Five s and d bosons between the U(5), O(6) and SU(3) limits: the lowest L = 4 level

In the interacting boson model of a nucleus, five bosons occupy one s and five d states. With n_d the number of d bosons, d̃_m = (−1)^m d_(−m) and T_k = [d† × d̃] coupled to rank k,
H = 4 n_d − Q·Q, Q = d†s + s†d̃ − 0.6 (√7/2) T₂,
in units of the quadrupole strength. Bound E, the lowest energy with angular momentum L = 4.

After allowing for any numerical error, bounds are rounded outwards (lower ones down, upper ones up), and gaps come from the printed numbers. In the pair matrices, diagonal elements are rounded down, and the others away from zero.

Q = 0.4 Q′ + 0.6 Q″ mixes generators of O(6) and SU(3), so Q·Q = 0.4 Q′·Q′ + 0.6 Q″·Q″ − 0.42 T₂·T₂. In the labels σ of O(6) and τ of O(5), Q′·Q′ = σ(σ + 4) − τ(τ + 3), while Q″·Q″ = C/2 − 3L(L + 1)/8 with the SU(3) Casimir C = λ² + μ² + λμ + 3λ + 3μ, and T₂·T₂ = [4n_d(n_d + 5) − 4τ(τ + 3) + L(L + 1)]/14. So at L = 4, H = f − 0.4 σ(σ + 4) − 0.3 C, with f = 4.6 n_d + 0.12 n_d² + 0.28 τ(τ + 3) + 5.1, and E is at least the sum of the parts' minima. This L allows τ = 2, 3, 4, 5 with n_d = τ, τ + 2, …, and f is least at n_d = 2, τ = 2. With σ ≤ 5 and C ≤ 10·13 (at λ = 10, μ = 0), E ≥ 17.58 − 18 − 39 ≥ −39.42. The first two parts both conserve τ, and together are tridiagonal in n_d, since σ(σ + 4) = 5·9 − P†P with P = d̃·d̃ − s². At τ = 2 the diagonal is (1.98, 17.42) and the off-diagonal −0.4·(√108), with no eigenvalue below 0.93. Next, τ = 3 has none below 7.45, τ = 4 none below 15.26 and τ = 5 none below 24.30. So E ≥ 0.93 − 39 ≥ −38.07.

H is also a sum over 10 pairs, once one-body terms are shared among 4 partners. On the pair states (s², d²) of spin 0, (sd, d²) of spin 2 and d² of spin 4, the pair Hamiltonian, rounded so that its lowest eigenvalues can only fall, is [−2.5, −4.4722; −4.4722, −0.075], [−2.6575, 2.245; 2.245, 1.455] and 0.825, with lowest eigenvalues ≥ −5.9212, −3.6457 and 0.825. So E ≥ 10·(−5.9212) ≥ −59.22. Fixing ⟨L·L⟩ = 20 gives −36.88. That optimum is no state, since its unrounded moments give ⟨|d†s − s†d̃|²⟩ ≈ −8.6 and ⟨T₃·T₃⟩ ≈ −0.23.

Squares of one-body operators can't be negative, so they can be subtracted from H first, as can any multiple of L·L − 20, which vanishes in this sector. The best choice, rounded, is O₁†·O₁ + 0.472 (L·L − 20), with O₁ = −0.25 d†s + 0.47 s†d̃ + 0.03 (√7/2) T₂. The pair matrices become [−1.7123, −3.9467; −3.9467, 5.0026], [−2.8387, 2.2327; 2.2327, 3.7044] and −3.5352, with lowest eigenvalues ≥ −3.5365, −3.528 and −3.5352. So E ≥ 10·(−3.5365) ≥ −35.37. Unrounded, the bound is −35.34. Reoptimized, it falls to −36.79 without the squares of rank 2, while any other one kind can be left out to these digits.

The lowest L = 4 states of the three symmetry limits, and diagonalization (16 states), give upper bounds. The relaxations' moments are uncertified.
source | bound on E | ⟨n_d⟩ | ⟨n_d²⟩ | ⟨Q·Q⟩
U(5) vibrator | ≤ −22.61 | 2.00 | 4.00 | 30.62
O(6) γ-soft rotor | ≤ −27.60 | 2.50 | 7.00 | 37.61
SU(3) rotor | ≤ −30.42 | 3.33 | 12.06 | 43.76
diagonalization | ≤ −33.22 | 2.70 | 8.06 | 44.04
with squares (30 ms) | ≥ −35.34 | 2.30 | 9.10 | 44.56
pairs and L·L (30 ms) | ≥ −36.88 | 2.15 | 10.76 | 45.49
So −35.34 ≤ E ≤ −33.22, with the lower bound from the unrounded squares, which aren't printed. Relative to the quadrupole energy 44.04, the gaps are 14% for the separate Casimirs, 11% for the tridiagonal bound, 8.3% for pairs with ⟨L·L⟩ fixed and 4.8% with squares. Those last two fix only the mean of L·L, and mixing 2/11 of the true L = 10 level into the L = 0 one meets that at the energy (2/11)·8.25 + (9/11)·(−44.12) ≈ −34.60, which no positivity condition could exclude.

Two lower bounds and the upper bound, for even L up to 8:
L | tridiagonal | with squares | E ≤
0 | −52.14 | −44.76 | −44.12
2 | −46.84 | −41.94 | −40.55
4 | −38.07 | −35.34 | −33.22
6 | −25.94 | −24.95 | −22.50
8 | −10.48 | −10.71 | −8.62
E(2) − E(0) lies between 2.18 and 4.21, and the ratio [E(4) − E(0)]/[E(2) − E(0)] between 2.23 and 5.00, which excludes a harmonic vibrator's 2.